Magnetization steps of spins 3/2 on a polyhedron of 16 triangles and 2 quadrilaterals

All 12 sites have spin s = 3/2. H = Σ J Sᵢ·Sⱼ over 28 bonds:
J = 1 on the path 1–2–…–12, 1–4, 1–5, 1–12, 2–9, 2–12, 3–7, 3–9, 4–7, 5–7, 5–11, 5–12, 6–8, 6–11, 7–9, 8–10, 9–12, 10–12
Bound the lowest energy E(S) of each total spin. With M the total Sᶻ, which M are provably the ground state's in H − hM?

Bounds on E(S) are rounded outwards (lower ones down, upper ones up). Gaps, steps and percentages come from the printed numbers.

The polarized state has E(18) = 28×2.25 = 63. A magnon Σ uᵢS⁻ᵢ lowers this by ε if εuᵢ = Σⱼ J sⱼ(uᵢ − uⱼ). Here Σⱼ J sⱼ is 6 on {1,2,3,4,6,8,10,11} and 9 on {5,7,9,12}, which leads to ε(ε − 3)(ε − 6)²(ε − 9)³(ε − 12)(ε² − 15ε + 45)² = 0. The largest ε is 12. With each spin split into 2s spins 1/2, magnons are bosons whose hard cores and SᶻSᶻ repulsion (J > 0) only raise the energy, so E(18 − k) ≥ 63 − 12k, and ε is the saturation field. A mode with this ε has u = 1 on {5,9} and −1 on {7,12}, and 0 elsewhere.

For S = 12, split H − 8.47M into solvable pieces and their symmetry images, whose minima add up to a lower bound. S(A) sums the spins on the sites A, and a ⊗ b → c gives the sizes of two spins and of their sum. M′ is a piece's own M:
  0.06 S₅·S(1,4,6,11) − 0.39M′ is least at 3/2 ⊗ 6 → 11/2: 0.06×(−5) − 0.39×(11/2) = −2.445; likewise S₇·S(3,4,6,8), S₉·S(2,3,8,10) and S₁₂·S(1,2,10,11)
  0.22 S(1,2,12)² − 1.54M′ is least at spin 5/2: 0.22×8.75 − 1.54×(5/2) = −1.925 [8 images]
  0.25 S(1,5,12)² − 1.25M′ is least at spin 3/2: 0.25×3.75 − 1.25×(3/2) = −0.9375 [8 images]
  0.56 S(1,3)·S(2,4) − 3.36M′ is least at 3 ⊗ 3 → 5: 0.56×3 − 3.36×5 = −15.12; likewise S(6,10)·S(8,11)
Bonds in several pieces get their full J: 0.56 + 0.44 = 1 on 1–2; 0.5 + 0.44 + 0.06 = 1 on 1–5; 2×0.5 = 1 on 5–7 (and bonds equivalent by symmetry). The pieces' fields total 3.36 + 2×1.54 + 1.25 + 2×0.39 = 8.47 on 1, 2, 3, 4, 6, 8, 10, 11; 2×1.54 + 4×1.25 + 0.39 = 8.47 on 5, 7, 9, 12. Subtract the squares' s(s+1) terms, 42.3. The sum is −4×2.445 − 8×1.925 − 8×0.9375 − 2×15.12 − 42.3 = −105.22, so at M = S, E(S) ≥ −105.22 + 8.47S.

A moment bound minimizes ⟨H⟩ requiring only ⟨O†O⟩ ≥ 0 for spin polynomials O of a given degree (at degree 3, scalars and vectors on connected sites), and that S² acts as S(S+1) in the moments used. From degree 2 it also uses two facts about a sector's lowest state: ⟨[H, Sᵢ·Sⱼ×Sₖ]⟩ = 0, and ⟨[O, [H, O]]⟩ ≥ 0 for O = Σ c Sᵢ·Sⱼ. At S = 12 the sizes are 9 (<0.1 s), 189 (0.3 s) and 1792 (7 s) moments. Certified bounds on E(S), with the pieces retuned for each S:
S | multiplets | magnons ≥ | pieces ≥ | degree 1 ≥ | degree 2 ≥ | degree 3 ≥ | trial ≤
17 | 11 | 51.00 | 49.91 | 32.50 | 50.85 | 50.99 | 51.00
16 | 66 | 39.00 | 36.83 | 23.25 | 39.67 | 39.91 | 39.93
15 | 286 | 27.00 | 25.25 | 14.99 | 29.44 | 29.76 | 29.80
14 | 989 | 15.00 | 14.08 | 7.49 | 20.14 | 20.52 | 20.58
13 | 2871 | 3.00 | 4.89 | 0.49 | 11.75 | 12.13 | 12.30
12 | 7216 | −9.00 | −3.58 | −6.01 | 4.24 | 4.56 | 4.69
11 | 16,016 | −21.00 | −11.50 | −12.01 | −2.39 | −1.86 | −1.26
10 | 31,812 | −33.00 | −18.67 | −17.51 | −8.33 | −7.70 | −7.17
9 | 57,068 | −45.00 | −24.50 | −22.51 | −13.69 | −13.01 | −12.16
8 | 93,016 | −57.00 | −30.00 | −27.01 | −18.50 | −17.80 | −17.11
7 | 138,216 | −69.00 | −35.50 | −31.01 | −22.79 | −22.08 | −21.14
6 | 187,396 | −81.00 | −40.67 | −34.51 | −26.53 | −25.84 | −25.11
5 | 231,308 | −93.00 | −44.50 | −37.51 | −29.75 | −29.07 | −28.17
4 | 258,192 | −105.00 | −48.00 | −40.01 | −32.43 | −31.77 | −31.13
3 | 256,816 | −117.00 | −50.75 | −42.01 | −34.58 | −33.95 | −33.19
2 | 220,286 | −129.00 | −53.34 | −43.51 | −36.20 | −35.60 | −35.12
1 | 149,226 | −141.00 | −53.67 | −44.51 | −37.26 | −36.72 | −36.13
0 | 52,844 | −153.00 | −54.00 | −45.01 | −37.77 | −37.23 | −37.05

Relative to the spectrum's width, about 63 + 37.05 = 100.05, the worst gaps to the trial energies are 116% for magnons (at S = 0), 18% for pieces (at S = 2), 18% for degree 1 (at S = 17), 1.6% for degree 2 (at S = 7) and 0.94% for degree 3 (at S = 7).

M = S is lowest wherever its trial energy − hS is below the lower bound − hS′ of every other spin S′. That proves these steps below saturation:
  M = 0 between h = 0 and −36.72 + 37.05 = 0.33
  M = 12 between h = 4.69 + 1.86 = 6.55 and 12.13 − 4.69 = 7.44
  M = 13 between h = 12.3 − 4.56 = 7.74 and 20.52 − 12.3 = 8.22
  M = 14 between h = 20.58 − 12.13 = 8.45 and 29.76 − 20.58 = 9.18
  M = 15 between h = 29.8 − 20.52 = 9.28 and 39.91 − 29.8 = 10.11
  M = 16 between h = 39.93 − 29.76 = 10.17 and 51 − 39.93 = 11.07
  M = 17 between h = 51 − 39.91 = 11.09 and 63 − 51 = 12
The widest of these, at 17/18 of the full M, spans 7.6% of the saturation field. The table leaves M = 1, 2, 3, 4, 5, 6, 7, 8, 9, 10 and 11 undecided.